Exactly solvable pieces for the spin-2 Heisenberg model on the checkerboard lattice, J = (1, 1)

Spins 2 sit on the infinite checkerboard lattice (a square lattice with both diagonals in every other square). Its 2D cell has two sites (A1, A2), and A2(1,0) is A2 shifted by (1,0) cells. Each cell's six bonds form two symmetry classes:
class 1, J₁ = 1: A1–A2, A1–A2(1,0), A1–A2(0,1), A1–A2(1,1) (making a connected net)
class 2, J₂ = 1: A1–A1(0,1), A2–A2(1,0) (making chains)
H = Σ J Sᵢ·Sⱼ counts each bond once, with ħ = 1. Bound the ground-state energy per site, e.

Decimal bounds are rounded outwards (lower ones down, upper ones up). Gaps and percentages come from the printed numbers.

Let cₖ be the mean of ⟨S·S⟩ over class k. The classes have 2 and 1 bonds per site, so e = 2c₁ + c₂. An operator inequality on a small piece, averaged over its symmetry copies, constrains c₁ and c₂ in any state. Minimizing e under such constraints gives a lower bound. A piece's sites are numbered as listed, and a sum of spins shares its letter with its quantum number.

Single bonds allow −6 ≤ c₁, c₂ ≤ 4, so e ≥ −18, with the optimum c = (−6, −6).

Stars.
(a) On the six-arm star {A1, A2, A1(0,1), A1(0,−1), A2(1,0), A2(0,1), A2(1,1)}, K = S₂+…+S₇ and T = S₁+K give S₁·K = (1/2)T(T+1) − (1/2)K(K+1) − 3, with minimum −26 at (K, T) = (12, 10) (next −24 at (11, 9), then −22 at (10, 8)). Its bonds 1–2, 1–5, 1–6, 1–7 (class 1) and 1–3, 1–4 (class 2) give 4c₁ + 2c₂ ≥ −26, which the last optimum's −36 violates.
By (a), e = (1/2)(4c₁ + 2c₂) ≥ −13, now at c = (−9/2, −4).

Simplices.
(b) On the tetrahedron {A1, A2, A1(0,−1), A2(1,0)}, T = S₁+S₂+S₃+S₄ gives S₁·S₂ + S₁·S₃ + S₁·S₄ + S₂·S₃ + S₂·S₄ + S₃·S₄ = (1/2)T(T+1) − 12, with minimum −12 at T = 0 (next −11 at 1, then −9 at 2). Its bonds 1–2, 1–4, 2–3, 3–4 (class 1) and 1–3, 2–4 (class 2) give 4c₁ + 2c₂ ≥ −12, which the last optimum's −26 violates.
By (b), e = (1/2)(4c₁ + 2c₂) ≥ −6, now at c = (−9/2, 3).

Complete multipartite pieces.
(c) On the square {A1, A2, A1(0,−1), A2(1,0)} (opposite corners first), K = S₁+S₂, L = S₃+S₄ and T = K+L give K·L = (1/2)T(T+1) − (1/2)L(L+1) − (1/2)K(K+1), with minimum −20 at (K, L, T) = (4, 4, 0) (next −19 at (4, 4, 1)). Its bonds 1–4, 2–3 (class 1) and 1–3, 2–4 (class 2) give 2c₁ + 2c₂ ≥ −20, which the last optimum's −3 satisfies.
They gain nothing, as c = (−9/2, 3) still satisfies both inequalities kept for these pieces. The other is 4c₁ ≥ −20, from equal weights on the square {A1, A1(1,0), A2(1,0), A2(1,1)} (opposite corners first).

Pieces with weighted inner bonds.
(d) On the 7-site piece {A1, A2, A1(0,−1), A2(1,0), A1(0,1), A2(0,1), A2(1,1)}, K = S₂+S₃+S₄, L = S₅+S₆+S₇, M = K+L and T = S₁+M give 3S₁·M + 2(S₅·S₆ + S₅·S₇ + S₆·S₇) + 2(S₂·S₃ + S₂·S₄ + S₃·S₄) = (3/2)T(T+1) − (3/2)M(M+1) + L(L+1) + K(K+1) − 45, with minimum −54 at (K, L, M, T) = (2, 2, 4, 2), (2, 3, 5, 3) and (3, 3, 6, 4) (next −52), up to swapping like groups of sites. Its eight class-1 and four class-2 bonds, counted with their weights, give 20c₁ + 10c₂ ≥ −54, which the last optimum's −60 violates.
By (d), e = (1/10)(20c₁ + 10c₂) ≥ −27/5, now at c = (−43/10, 16/5).

Trial states give upper bounds.
Put A2 down and A1 up in every cell. Then 4 of 4 and 0 of 2 bonds are antiparallel, so c = (−4, 4) and e ≤ −4.
On each antiparallel bond, with i up and j down, now apply exp(−2iθ SˣᵢSʸⱼ), and write s = sin θ, u = cos θ. These gates commute, and a partner of spin S shortens a site's mean spin by u^(2S). Summing 2S over a site's partners gives m = 16. With g = uᵐ⁻¹, a gated bond's ⟨S·S⟩ is multiplied by gᵢgⱼ + s(gᵢ + gⱼ), and any other's by u^(2S) for each partner that its ends don't share:
  c₁ = −4u³⁰ − 8su¹⁵
  c₂ = 4u¹⁶
At s = 0.09, c ≈ (−4.21801, 3.74803) and e ≤ −4.6879.
Or isolate the square {A1, A1(1,0), A2(1,0), A2(1,1)}, repeated by (1,1) and (1,−1). Rotation-averaged ground states make all other bonds vanish. On {A1, A1(1,0), A2(1,0), A2(1,1)}, the levels are those of (c). So e ≤ (−20)/4 = −5.

Each row keeps the pieces above it, except in the last column. Gaps run from the exact fractions above to the −5 of the product of pieces, relative to its magnitude.
pieces added | inequalities kept for these pieces (the strongest for each left side) | e ≥ | gap | e ≥ from these and single bonds
single bonds | 4 | −18.0000 | 260% | −18.0000
stars | 6 | −13.0000 | 160% | −13.0000
simplices | 1 | −6.0000 | 20% | −6.0000
complete multipartite pieces | 2 | −6.0000 | 20% | −15.0000
pieces with weighted inner bonds | 87 | −5.4000 | 8.0% | −5.4000
The last column also rests on:
  for complete multipartite pieces, e = (1/2)(2c₁ + 2c₂) + (1/4)(4c₁) ≥ −10 − 5 = −15
Of the inequalities kept in all rows together, 91 aren't printed above, as no bound in the table needs them.

So −5.4000 ≤ e ≤ −5.0000. With e ≤ −5, single bonds and the lettered inequalities force −4.700 ≤ c₁ ≤ 0.500.

Varying J₂ alone also uses:
  2c₂ ≥ −10, from equal weights on the two-arm star {A1, A1(0,1), A1(0,−1)}
  8c₁ + 2c₂ ≥ −28, from weights 2 (1–2, 1–3, 1–4, 1–5) and 1 (2–3, 4–5) on the bow tie {A1, A2, A2(1,0), A2(0,1), A2(1,1)}
The bound is then a broken line:
J₂ | optimal c | e ≥
0 to 1/2 | (−9/2, 4) | −9 + 4J₂
1/2 to 1 | (−43/10, 16/5) | −43/5 + (16/5)J₂
1 to 2 | (−1/5, −5) | −2/5 − 5J₂